Driven Jaynes–Cummings model with a Stark term: bounds on ⟨a†a⟩

A doublet (σz = ±1, σ₊ = σ₋† = |↑⟩⟨↓|) couples to an untruncated oscillator a. In units of a's quantum,
H = a†a + 2.5σz − 0.5σz a†a + 0.4(aσ₊ + a†σ₋) + (σ₊ + σ₋).
Enclose ⟨a†a⟩ in the lowest of the states that H connects to |0,↓⟩ (no quanta).

Bounds are rounded outwards (lower ones down, upper ones up), and pivots are rounded down. Widths come from the printed numbers.

aσ₊ annihilates |0,↓⟩, and σ₊ and a†σ₋ alternately generate |0,↓⟩, |0,↑⟩, |1,↓⟩, |1,↑⟩, |2,↓⟩, …. In this chain d(n) = ⟨n|H|n⟩ and β(n) = ⟨n−1|H|n⟩², counting sites from 0.
|j,↓⟩: d(2j) = j − 2.5 + 0.5j = 1.5j − 2.5, β(2j) = 0.16j.
|j,↑⟩: d(2j+1) = j + 2.5 − 0.5j = 0.5j + 2.5, β(2j+1) = 1.
Thus d = −2.5, 2.5, −1, 3, 0.5, 3.5, 2, 4, … and β = 0, 1, 0.16, 1, 0.32, 1, 0.48, 1, ….

The lowest state is a trial state for H + εa†a, whose lowest level therefore obeys E(ε) ≤ E(0) + ε⟨a†a⟩. So E(0) is needed from above, and E(±ε) from below. The state ψ = (100, −20, 5, −1) has Σψ² = 10426 and Σdψ² = −25000 + 1000 − 25 + 3 = −24022, and the links subtract 2(2000√1 + 100√0.16 + 5√1) ≥ 4090, so ⟨H⟩ ≤ (−24022 − 4090)/10426 ≤ −2.6963. Its own value of a†a, (25 + 1)/10426 ≈ 0.00249, is no bound.

For ε = 0.05, d(2j) = 1.55j − 2.5 and d(2j+1) = 0.55j + 2.5. For any weight q > 0, a link can lower the energy by at most qψ(n)² + (β/q)ψ(n−1)², by a completed square. So H ≥ diag R, with R(n) = d(n) − q(n) − β(n+1)/q(n+1) and q(0) = 0. The weights q(2j) = 1.25j and q(2j+1) = 5 give
R(2j) = 1.55j − 2.5 − 1.25j − 0.2 = 0.3j − 2.7,
R(2j+1) = 0.55j + 2.5 − 5 − 0.128 = 0.55j − 2.628.
Beyond site 3, R(n) ≥ R(4) = −2.1 ≥ x = −2.6964, so there the pivots of H − x, eliminated inwards by p(n) = d(n) − x − β(n+1)/p(n+1), are at least q(n). From q(4) = 2.5, rounding down:
p(3): 5.7464 − 0.32/2.5 → 5.6184
p(2): 1.7464 − 1/5.6184 → 1.5684
p(1): 5.1964 − 0.16/1.5684 → 5.0943
p(0): 0.1964 − 1/5.0943 → 0.0001
All are positive, so E(0.05) ≥ −2.6964.

For ε = −0.05, d(2j) = 1.45j − 2.5 and d(2j+1) = 0.45j + 2.5. The same q gives R(2j) = 0.2j − 2.7 and R(2j+1) = 0.45j − 2.628. Beyond site 3, R(n) ≥ R(4) = −2.3 ≥ x = −2.6967, and from q(4) = 2.5:
p(3): 5.6467 − 0.32/2.5 → 5.5187
p(2): 1.6467 − 1/5.5187 → 1.4654
p(1): 5.1967 − 0.16/1.4654 → 5.0875
p(0): 0.1967 − 1/5.0875 → 0.0001
So E(−0.05) ≥ −2.6967.

Hence ⟨a†a⟩ ≥ (−2.6964 + 2.6963)/0.05 = −0.002 (which is trivial) and ⟨a†a⟩ ≤ (−2.6963 + 2.6967)/0.05 = 0.008. With more digits in the energies, and ⟨a†a⟩ ≈ 0.00266 as the scale:
last site kept | ε | lower | upper | width/⟨a†a⟩
1 | ±0.1 | −0.047 | 0.047 | 35
1 | ±0.01 | −0.47 | 0.47 | 353
1 | ±0.001 | −4.69 | 4.69 | 3526
3 | ±0.1 | 0.00238 | 0.00297 | 0.22
3 | ±0.01 | 0.0016 | 0.0038 | 0.83
3 | ±0.001 | −0.008 | 0.014 | 8.3
6 | ±0.1 | 0.00248 | 0.00287 | 0.15
6 | ±0.01 | 0.002643 | 0.002682 | 0.015
6 | ±0.001 | 0.0026600 | 0.0026647 | 0.0018

The curvature −E″(0) ≈ 0.0037 adds about 0.0037|ε| to the width at small ε, while errors in the energies are divided by |ε|. From the row with last site 6 and ε = ±0.001, 0.0026600 ≤ ⟨a†a⟩ ≤ 0.0026647.